Spectral gap of a quantum graph with 13 vertices and 16 wires

The wires are BH, CF, DG, FI, HK, IJ of length 1; AC, BD, CE, GH, GJ, JM of length 2; AD, FG, IL of length 3; AB of length 4. The Hamiltonian is −d²/dx², with ψ continuous and outgoing slopes that add up to zero at each vertex, so λ₁ = 0. Bound the gap λ₂. How far does it fall when a wire is cut at its midpoint?

Bounds are rounded outwards (lower ones down, upper ones up). Percentages and ratios come from the printed bounds.

Cutting CE, HK, IL or JM disconnects the graph, so rearrangement compares it only with an interval of the same length 31 (Nicaise): λ₂ ≥ π²/961 ≥ 0.0102.

From above, take ψ linear on each wire, with A = −3, B = −5, C = 1, D = −3, E = 1, F = 3, G = −1, H = −4, I = 5, J = 4, K = −4, L = 9, M = 5.

wire | ℓ | ∫ψ′² | ∫ψ | ∫ψ²
AB | 4 | 1 | −16 | 196/3
AC | 2 | 8 | −2 | 14/3
AD | 3 | 0 | −9 | 27
BD | 2 | 2 | −8 | 98/3
BH | 1 | 1 | −9/2 | 61/3
CE | 2 | 0 | 2 | 2
CF | 1 | 4 | 2 | 13/3
DG | 1 | 4 | −2 | 13/3
FG | 3 | 16/3 | 3 | 7
FI | 1 | 4 | 4 | 49/3
GH | 2 | 9/2 | −5 | 14
GJ | 2 | 25/2 | 3 | 26/3
HK | 1 | 0 | −4 | 16
IJ | 1 | 1 | 9/2 | 61/3
IL | 3 | 16/3 | 21 | 151
JM | 2 | 1/2 | 9 | 122/3
all | 31 | 319/6 | −2 | 1304/3

With its mean removed, λ₂ ≤ (319/6)/(1304/3 − (−2)²/31) = 9889/80824 ≤ 0.1224.

On all such functions, ∫ψ′² − 0.12∫ψ² has the diagonal (0.7233, 1.47, 1.8, 1.593, 0.42, 2.133, 2.013, 2.34, 2.133, 1.8, 0.96, 0.2133, 0.42) and the off-diagonals −1.02 for ℓ = 1, −0.54 for ℓ = 2, −0.3933 for ℓ = 3 and −0.33 for ℓ = 4. Of its pivots 0.723, 1.32, 1.35, 0.852, 0.170, −0.075, 24.7, 3.06, 1.80, 1.42, 0.430, 0.062, 0.011, one is negative, so these functions' gap exceeds 0.12. The rest of a general ψ vanishes at the vertices, adds its energy without a cross term, and costs at least π²/16. By Cauchy–Schwarz, 1/λ₂ ≤ 1/0.12 + 16/π², so λ₂ ≥ 0.1004. Dividing the wires into equal elements, the same two arguments give:

length | nodes | lower | upper | width/upper | time
1 | 28 | 0.1121 | 0.1135 | 1.2% | 2 ms
1/2 | 59 | 0.11232 | 0.11265 | 0.29% | 4 ms
1/4 | 121 | 0.112367 | 0.112448 | 0.072% | 10 ms
1/8 | 245 | 0.112378 | 0.112399 | 0.019% | 40 ms

On a wire of length ℓ, a solution of energy k² is fixed by its end values, which allows an exact count. The number of levels below k² is Σ⌊kℓ/π⌋ plus the number of negative Gaussian pivots of the vertex matrix with diagonal Σ cot kℓ and off-diagonals −1/sin kℓ.

Here every kℓ is below π, so only the pivots count.

k | pivots, A to M | count
0.33523 | 2.13, 3.87, 4.02, 2.44, 0.500, −0.472, 41.5, 9.10, 5.29, 4.18, 1.33, 0.176, 0.00015 | 1
0.33524 | 2.13, 3.87, 4.02, 2.44, 0.500, −0.474, 41.4, 9.10, 5.29, 4.18, 1.33, 0.176, −0.00021 | 2

The count alone gives 0.1123791 ≤ λ₂ ≤ 0.1123859, and its lower bound is 11 times the first one.

A cut only removes a constraint, so it cannot raise λ₂. The same count is repeated for each wire that lies on a loop.

cut | trial ψ at its vertices | new λ₂ ≥ | new λ₂ ≤ | change of midpoint
GJ | −1, 4 | 0.059977 | 0.059979 | −47%
AC | −3, 1 | 0.059373 | 0.059375 | −47%
FG | 3, −1 | 0.090733 | 0.090734 | −19%
GH | −1, −4 | 0.082695 | 0.082696 | −26%
AB | −3, −5 | 0.10185 | 0.10186 | −9.4%
BD | −5, −3 | 0.10280 | 0.10281 | −8.5%
CF | 1, 3 | 0.051323 | 0.051324 | −54%
DG | −3, −1 | 0.080127 | 0.080129 | −29%
FI | 3, 5 | 0.055119 | 0.055120 | −51%
BH | −5, −4 | 0.10439 | 0.10440 | −7.1%
IJ | 5, 4 | 0.075648 | 0.075649 | −33%
AD | −3, −3 | 0.11220 | 0.11221 | −0.16%

Among these, the largest fall is 54%, for CF.